Bose–Hubbard model on the maple-leaf lattice at filling 3/4

Each site of the infinite maple-leaf lattice (the 3.3.3.3.6 tiling, whose bonds form disjoint hexagons, disjoint triangles and dimers) holds any number of bosons, n = b†b. A site has 2 hexagon bonds, 2 triangle bonds and 1 dimer bond.
H = −Σ_hexagon K_ij − Σ_triangle K_ij − 2 Σ_dimer K_ij + Σ u_i, with K_ij = b_i†b_j + h.c. and u = 6n(n − 1).
Bound e, the lowest energy per site at mean density ⟨n⟩ = 3/4.

Bounds and percentage ranges are rounded outwards (lower ends down, upper ends up). Gaps and other percentages come from the printed numbers.

Anderson's bound writes H as a sum of overlapping cluster Hamiltonians h, each at least its lowest level. A chemical potential handles the density: replacing u by v = u + 1.42n shifts e by 1.065. Each h conserves N = Σ n, so small N can be diagonalized (levels at or near the minimum are rounded down, to certified floors). For the tail of large N, h is bounded by a sum of one-site floors, since ±K_ij ≤ n_i + n_j.
A hexagon bond has h = −K₁₂ + (1/6)(v₁ + v₂). On |1, 1⟩, |2, 0⟩ (symmetrized) it is [71/150, −2; −2, 371/150]. For N = 0…2 the lowest levels are 0, −0.7634, −0.7628. For whole n the floor is n² − (529/300)n ≥ n − 529/300 on each end, so h ≥ N − 529/150, which is at least −0.5267 from N = 3 on.
A triangle bond has the same h as a hexagon bond.
A dimer bond has 2 times the h of a hexagon bond.
So e ≥ −1.065 − 0.7634 − 0.7634 + 1/2 × (−1.5268) ≥ −3.356.

For the star of bonds around a site, let h be 0.55u + 0.18n at the centre, plus the mean of 0.15u + 0.15n − K over its 2 hexagon neighbours, plus the mean of 0.15u + 0.15n − K over its 2 triangle neighbours, plus 0.15u + 0.19n − K for its dimer neighbour. For N = 0…7 the lowest levels are 0, −1.259, −1.848, −2.192, −2.3584, −2.356, −2.165, −1.755, and none is below −1.142 from there to N = 11. For whole n the floor is 3.3n² − 6.12n ≥ n − 3.82 on the centre, 0.45n² − 0.875n ≥ n − 1.95 on each of 2 tips, 0.45n² − 0.875n ≥ n − 1.95 on each of 2 tips and 0.9n² − 1.71n ≥ n − 1.82 on one tip, so h ≥ N − 13.44, which is at least −1.44 from N = 12 on. The stars add up to H with u replaced by u + 0.67n, so e ≥ −0.5025 − 2.3584 ≥ −2.861.

Trial states bound e from above. The best Gutzwiller product of one-site states that was found has probabilities P(0), P(1), … ≈ 0.344, 0.565, 0.087, 0.004, <0.001, … with |⟨b⟩| = 0.79. From its unrounded amplitudes, on-site energy 1.172 and hopping −3.703 give e ≤ −2.531. Products of clusters of 2 sites, holding all the dimer bonds, give −2.578. Those of 4 sites, holding 1/4 of the hexagon bonds, 1/4 of the triangle bonds and all the dimer bonds, give −2.596.

In the table, a cluster's bonds first have equal weights within a class, each with its share of its ends. Then each u, n and bond gets its own weight. The chemical potential is optimized for every entry. Sectors up to the listed N are certified one by one, on symmetric states, which hold the lowest level by Perron–Frobenius. A star's rim is the bonds among its tips. Gaps from the reweighted bounds to −2.596 are relative to T = 3.71, the size of the hopping energy in the cluster product.
clusters | sites | N ≤ | states in the largest sector | e ≥ (equal) | e ≥ (reweighted) | gap | seconds
bonds | 2, 2, 2 | 24 | 13 | −3.355 | −3.355 | 20% | 0.3
triangles | 3, 3 | 6 | 28 | −3.147 | −3.137 | 15% | 0.2
two triangles on one bond | 4, 4 | 7 | 120 | −3.067 | −3.053 | 12% | 0.4
stars | 6 | 12 | 2100 | −2.865 | −2.860 | 7.1% | 0.9
stars with their rims | 6 | 10 | 3003 | −2.881 | −2.856 | 7.0% | 5

Once averaged over the lattice's symmetries, a state has the same ⟨n⟩, ⟨u⟩ and ⟨K⟩ throughout each class, and reweighting exploits that. The optimum of the equally weighted stars with their rims has these uncertified averages:
part | averages | its best share of the class's u or K
α: 1 site of degree 5 | ⟨n⟩ = 0.74, ⟨u⟩ = 1.02 | 0.50
β: 1 site of degree 2 | ⟨n⟩ = 0.75, ⟨u⟩ = 0.92 | 0.07
γ: 1 site of degree 3 | ⟨n⟩ = 0.75, ⟨u⟩ = 0.98 | 0.12
δ: 1 site of degree 3 | ⟨n⟩ = 0.75, ⟨u⟩ = 0.99 | 0.12
ε: 1 site of degree 3 | ⟨n⟩ = 0.75, ⟨u⟩ = 0.96 | 0.08
ζ: 1 site of degree 2 | ⟨n⟩ = 0.76, ⟨u⟩ = 0.96 | 0.11
1 hexagon bond α–β | ⟨K⟩ = 1.28 | 0.49
1 triangle bond α–γ | ⟨K⟩ = 1.24 | 0.49
1 dimer bond α–δ | ⟨K⟩ = 1.30 | 0.81
1 triangle bond α–ε | ⟨K⟩ = 1.26 | 0.46
1 hexagon bond α–ζ | ⟨K⟩ = 1.25 | 0.50
1 triangle bond β–δ | ⟨K⟩ = 1.29 | <0.01
1 triangle bond γ–ε | ⟨K⟩ = 1.26 | 0.05
1 dimer bond γ–ζ | ⟨K⟩ = 1.35 | 0.19
1 hexagon bond δ–ε | ⟨K⟩ = 1.29 | 0.01
After reweighting, ⟨u⟩ = 0.99 on sites, ⟨K⟩ = 1.27 on hexagon bonds, ⟨K⟩ = 1.27 on triangle bonds and ⟨K⟩ = 1.31 on dimer bonds. Leaving the weights of n, of u or of the bonds unoptimized gives −2.856, −2.877 or −2.879. With all weights free, also making equivalent sites agree on every P(n) up to n = 4 adds nothing visible. At the reweighted optimum (−2.856) the 6-site cluster has N = 4 and 5 with weights 0.50 and 0.50, and P(n) ≈ 0.331, 0.590, 0.077, 0.002, <0.001, … on a site of degree 5, against 0.340, 0.573, 0.084, 0.003, <0.001, … in the cluster product. Thus −2.856 ≤ e ≤ −2.596, and the Gutzwiller bound is too high by 1.7% to 8.8% of T.

With the hopping scaled by s, using reweighted stars with their rims:
s | e ≥ | Gutzwiller e ≤ | its largest |⟨b⟩|
1/4 | −0.446 | −0.348 | 0.54
1/2 | −1.105 | −0.892 | 0.66
3/4 | −1.929 | −1.647 | 0.75
5/4 | −3.842 | −3.485 | 0.81
3/2 | −4.865 | −4.482 | 0.82
2 | −6.971 | −6.548 | 0.84
As e is concave in s, the true hopping energy at s = 1 is at least (−6.971 + 2.596)/1 = −4.375 and at most (−2.596 + 1.105)/0.5 = −2.982.